Bounds on ground-state correlations in the extended Hubbard model on the checkerboard lattice at n = 7/8

Spin-½ electrons move on an infinite two-dimensional lattice with sites A and B in each cell. Each cell's bonds, with the far end's cell offset in brackets, are of two types:
  α (sides): A–B, A–B(1,0), B–A(0,1), A–B(1,−1), with t = 1, V = 2
  β (diagonals): A–A(1,0), B–B(0,1), with t = 0.5, V = 1
Each site has six bonds.

  H = Σ_bonds [−t T_ij + V n_i n_j] + Σ_sites U d_i,

with T_ij = Σ_σ (c†_iσ c_jσ + h.c.), n_i = n_i↑ + n_i↓ and d_i = n_i↑ n_i↓. Here U = 2. There are n = 7/8 electrons per site, or 7/4 per cell, and e is the ground-state energy per site. What can be proved about ⟨d(A00)⟩ and ⟨T(A00,B00)⟩ and about other local means, in any ground state averaged over the translations and point symmetries of H? Sites are named by position, so B10 is site B of cell (1,0).

Bounds and proved ranges are rounded outwards (lower ends down, upper ends up), and a tiny safety margin can shift even round values. Percentages and ratios come from the printed numbers.

Averaging also over spin rotations changes none of the means bounded here. The state's expectation values (moments) have the given density, and obey four more kinds of constraint. Minimizing and maximizing a mean over all symmetric moments that do so is a semidefinite program, whose dual certifies the range.

Positivity: ⟨O†O⟩ ≥ 0 for every O on one bond, and for all linear combinations of the following. Operators are taken from windows: those of radius 0 and 1, counted in bonds, around the sites A01 B01 B10 A11 B11 hold 5 and 18 sites. The largest supplies c_i; b_i. That of radius 0 supplies S_i; {n_i, n_i²}; c_i c_i; c†_i c_j; c_i c_j; ñ_i c_j; S_i c_j; c†_i c_j c_j; S_i S_j; S_i c_l. Here a pair i, j is a bond; l is two bonds from i; ñ_i = n_i − 1; b_iσ = (2n_i,−σ − 1)c_iσ; S is the spin. Adjoints and all spin components are included. Positivity is also imposed for all O on the sites A01 B10 A11 B11. These involve 845 moments and give e ≥ 1.312.

Energy: a ground state lies below every trial state. Uncorrelated sites, filled at random so as to minimize just the on-site terms, have energy 245/64. A Hartree–Fock state (local spins up to 0.13, a net spin of 0.06 per site, densities that differ by up to 1.48 on equivalent sites) gives e ≤ 1.620. Separate strips holding 7/9 of the bonds, in matrix-product states of bond dimension 50, give e ≤ 1.944. So the moments' energy is held below 1.620.

Stationarity: ⟨[H, O]⟩ = 0 for every number-conserving O. A search among O of low degree gave two independent equations with no new moments.

Stability: the state is a ground state of H − μN for some chemical potential μ, so ⟨O†[H − μN, O]⟩ ≥ 0. This is imposed for linear combinations of one-site operators from the window of radius 0. Since μ is unknown, they have to conserve N. For Hermitian O it is the sum rule ⟨[O, [H, O]]⟩ ≥ 0, and with X_ij = Σ_σ (c†_iσ c_jσ + h.c.) n_i,−σ:
  O = d(A00) gives 4⟨X(A00,B00)⟩ + ⟨X(A00,A10)⟩ ≥ 0;
  O = n(A00) gives 4⟨T(A00,B00)⟩ + ⟨T(A00,A10)⟩ ≥ 0.

The table has the proved ranges as constraints are added, and then as some are weakened again.
constraints | ⟨d(A00)⟩ | ⟨T(A00,B00)⟩ | seconds
single bonds and energy | 0.013 to 0.438 | −0.664 to 1.751 | <0.1
positivity and energy | 0.156 to 0.401 | 0.290 to 0.836 | 4
+ stationarity | 0.170 to 0.387 | 0.308 to 0.835 | 4
+ stability | 0.170 to 0.387 | 0.308 to 0.835 | 5
no energy ceiling | 0.000 to 0.438 | −0.111 to 0.852 | 4
no energy ceiling and no stability | 0.000 to 0.438 | −0.852 to 0.852 | 4
For ⟨d(A00)⟩, stationarity narrows the range by 11%. With no ceiling it is 2.0 times as wide. For ⟨T(A00,B00)⟩, stationarity narrows the range by 3.5%. With no ceiling it is 1.8 times as wide, and there stability cuts 43% of the range.

With all constraints, and P_ij = c†_i↑ c†_i↓ c_j↓ c_j↑ + h.c., the proved ranges are these, beside uncertified values.
mean | bonds apart | proved range | best trial state
⟨d(A00)⟩ | 0 | 0.170 to 0.387 | 0.320
⟨T(A00,B00)⟩ | 1 | 0.308 to 0.835 | 0.479
⟨T(A00,A10)⟩ | 1 | −0.217 to 0.775 | 0.239
⟨T(B01,B10)⟩ | 2 | −0.508 to 0.485 | −0.022
⟨S(A00)·S(A10)⟩ | 1 | −0.195 to 0.074 | 0.005
⟨S(A00)·S(B00)⟩ | 1 | −0.142 to 0.020 | −0.022
⟨S(B00)·S(B10)⟩ | 2 | −0.213 to 0.094 | 0.007
⟨S(B01)·S(B10)⟩ | 2 | −0.216 to 0.096 | 0.008
⟨S(B00)·S(A10)⟩ | 2 | −0.215 to 0.096 | −0.0003
⟨n(A00) n(A10)⟩ | 1 | 0.678 to 1.496 | 1.290
⟨n(A00) n(B00)⟩ | 1 | 0.056 to 0.579 | 0.192
⟨n(B01) n(B10)⟩ | 2 | 0.446 to 1.603 | 1.310
⟨n(B00) n(B10)⟩ | 2 | 0.447 to 1.603 | 1.309
⟨n(B00) n(A10)⟩ | 2 | 0.000 to 1.279 | 0.221
⟨P(A00,A10)⟩ | 1 | −0.215 to 0.247 | −0.004
⟨P(A00,B00)⟩ | 1 | −0.232 to 0.360 | 0.029

The sign of the spin correlation is left open for ⟨S(A00)·S(A10)⟩, ⟨S(A00)·S(B00)⟩, ⟨S(B00)·S(B10)⟩, ⟨S(B01)·S(B10)⟩ and ⟨S(B00)·S(A10)⟩. The ranges prove, for instance, ⟨n(A00) n(A10)⟩ > ⟨n(A00) n(B00)⟩. The energy itself is known to 14% of the 2.208 gained over the uncorrelated sites: 1.312 ≤ e ≤ 1.620.